Moment hierarchy for the spin-1/2 XXZ model in a field on the pendant-spin fluorite net, J = (1, 1, 1), Δ = −0.25, h = 1

Spins 1/2 with Pauli matrices X, Y, Z sit on the infinite fluorite net with one extra site hanging from every site. Its 3D cell has six sites (A, B1, B2, C, D1, D2), and B1(−1,0,0) is B1 shifted by (−1,0,0) cells. Each cell's eleven bonds form three symmetry classes:
class 1, J₁ = 1: A–B1, A–B1(−1,0,0), A–B1(0,−1,0), A–B1(0,0,1), A–B2, A–B2(1,0,0), A–B2(0,1,0), A–B2(0,0,−1) (making a connected net)
class 2, J₂ = 1: A–C (to the pendant sites, making dimers)
class 3, J₃ = 1: B1–D2, B2–D1 (to the pendant sites, making dimers)
H = Σ J (XᵢXⱼ + YᵢYⱼ + Δ ZᵢZⱼ) − h Σ Zᵢ counts each bond once, with Δ = −0.25 and h = 1. Bound the ground-state energy per site, e.

Bounds and proved ranges are rounded outwards (lower ends down, upper ends up), and the levels in the term-by-term sum down. Gaps and percentages come from the printed numbers.

Let t₁, t₂, t₃ be the means of ⟨XX + YY⟩ over each class, z₁, z₂, z₃ those of ⟨ZZ⟩ over each class and m(A), m(B), m(C), m(D) those of ⟨Z⟩ over each letter's sites. Then e = (4/3)t₁ + (1/6)t₂ + (1/3)t₃ − (1/3)z₁ − (1/24)z₂ − (1/12)z₃ − (1/6)m(A) − (1/3)m(B) − (1/6)m(C) − (1/3)m(D). Averaged over spin rotations about z, a bond has ⟨XX⟩ = ⟨YY⟩ = t/2. Let each bond take the field (1/9)|J| from an A site, 0.2 |J| from a B site, |J| from a C site and |J| from a D site. One bond splits into blocks with ZZ = −1 and 1, with levels 0.25 ± √(2² + (4/45)²), −101/180, 11/180 in class 1; 0.25 ± √(388/81), −49/36, 31/36 in class 2; 0.25 ± √4.64, −1.45, 0.95 in class 3. Term by term, e ≥ −(4/3) × 1.752 − (1/6) × 1.9387 − (1/3) × 1.9041 > −3.2939.

Any state bounds e from above. These repeat a unit along the given cell vectors, perhaps with commuting or disjoint gates on top, so that interval arithmetic can evaluate them on the infinite lattice.
optimized unit | repeated by | e ≤
six unentangled spins | (1,0,0) (0,1,0) (0,0,1) | −2.1181
six spins with 11 commuting gates exp(−iθSᶻSᶻ), one a bond, in local axes | (1,0,0) (0,1,0) (0,0,1) | −2.1654
one 16-site and one 8-site cluster | (1,0,0) (1,−2,0) (0,1,2) | −2.1499
one 16-site and one 8-site cluster joined by three 4-site gates | (1,1,1) (1,−1,1) (1,−1,−1) | −2.1601

The matrix ⟨P†Q⟩ over any list of operators is positive semidefinite in every state. A ground state averaged over symmetries keeps its energy, so entries can be equated under translations and 48 point operations, and many vanish or coincide by spin symmetries and time reversal. Optimizing over the remaining entries, or moments, is a semidefinite program, whose dual certificate is verified in interval arithmetic. Lists are centred on A, B1, C and D1, with 1 included, and reach is the sum of an operator's sites' distances from the centre, in bonds. For example, with A, B1, C, B2 as sites 0 to 3, the matrix's real part includes
P \ Q | X₀ | X₁ | X₂ | iZ₀Y₂ | iZ₀Y₃
X₀ | 1 | (1/2)t₁ | (1/2)t₂ | (1/2)t₂ | (1/2)t₁
X₁ | (1/2)t₁ | 1 | ⟨X₁X₂⟩ | 0 | 0
X₂ | (1/2)t₂ | ⟨X₁X₂⟩ | 1 | −z₂ | 0
iZ₀Y₂ | (1/2)t₂ | 0 | −z₂ | 1 | ⟨X₁X₂⟩
iZ₀Y₃ | (1/2)t₁ | 0 | 0 | ⟨X₁X₂⟩ | 1

rung | operators added (how many at each centre) | moments | e ≥ | relative gap to −2.1654 | seconds
1 | X, Y, Z to reach 1 (30+18+6+6); H's own bond strings to reach 1 (27+15+3+3) | 36 | −2.3102 | 6.7% | <0.1
2 | X, Y, Z to reach 3 (270+234+90+96); H's own bond strings to reach 3 (123+111+27+15) | 518 | −2.3099 | 6.7% | 3
3 | other Pauli strings on bonds to reach 1 (54+30+6+6) | 608 | −2.2254 | 2.8% | 3
4 | other Pauli strings on bonds to reach 3 (246+222+54+30) | 889 | −2.2135 | 2.2% | 7

Starting from rung 3's −2.2254, each group of operators is either dropped or extended by one shell, and the extensions' gains were used to choose rung 4:
operators | e ≥ if dropped | next reach (how many) | moments | e ≥ if extended
X, Y, Z | −2.3170 | 4 (540+552+270+234) | 996 | −2.2192
H's own bond strings | −2.2304 | not run | – | –
other Pauli strings on bonds | −2.3099 | 3 (246+222+54+30) | 889 | −2.2135
Dropping X, Y, Z costs most, 0.0916 or 153% of that rung's gap. Of the extensions that were run, that of other Pauli strings on bonds gains most, 0.0119 or 20% of that rung's gap.

Rung 4 raises the −3.2939 found by hand to −2.2135, with a separate certificate that isn't printed. So −2.2135 ≤ e ≤ −2.1654, which is 0.0473 to 0.0954 below the unentangled state's −2.1181. Minimizing and maximizing a mean under rung 3 and e ≤ −2.1654 bounds it too.
symmetry-averaged mean | rung 4, uncertified | best trial state | proved range
t₁ | −1.012 | −0.978 | −1.086 to −0.856
t₂ | −0.768 | −0.731 | −1.296 to −0.068
t₃ | −0.807 | −0.742 | not run
z₁ | −0.052 | −0.011 | not run
z₂ | 0.039 | 0.076 | not run
z₃ | 0.057 | 0.113 | not run
m(A) | 0.168 | 0.179 | not run
m(B) | 0.248 | 0.261 | not run
m(C) | 0.738 | 0.732 | not run
m(D) | 0.731 | 0.736 | 0.303 to 0.966
XX on A–D1 (2 steps) | 0.331 | not run | 0.091 to 0.486
XX on A–A(1,0,0) (2 steps) | 0.477 | not run | 0.360 to 0.582
XX on A–B1(1,−1,0) (3 steps) | −0.471 | not run | −0.555 to −0.323
XX on A–C(1,0,0) (3 steps) | −0.318 | not run | not run
XX on A–D1(1,1,0) (4 steps) | 0.321 | not run | not run

At other values of h, rung 3 and a state with commuting gates, its repeating unit and angles chosen afresh for each row, give these bounds, beside some of the rung's uncertified means:
h | e ≥ | e ≤ | relative gap | m(A) | m(B) | m(C) | m(D) | XX on A–D1
0.25 | −1.9727 | −1.9129 | 3.1% | 0.04 | 0.05 | 0.28 | 0.26 | 0.48
0.5 | −2.0293 | −1.9687 | 3.1% | 0.09 | 0.12 | 0.49 | 0.47 | 0.44
0.75 | −2.1157 | −2.0549 | 3.0% | 0.13 | 0.18 | 0.64 | 0.62 | 0.38
1.25 | −2.3536 | −2.2952 | 2.5% | 0.21 | 0.32 | 0.81 | 0.80 | 0.28
1.5 | −2.4966 | −2.4406 | 2.3% | 0.25 | 0.38 | 0.86 | 0.86 | 0.24
2 | −2.8188 | −2.7692 | 1.8% | 0.34 | 0.51 | 0.91 | 0.92 | 0.18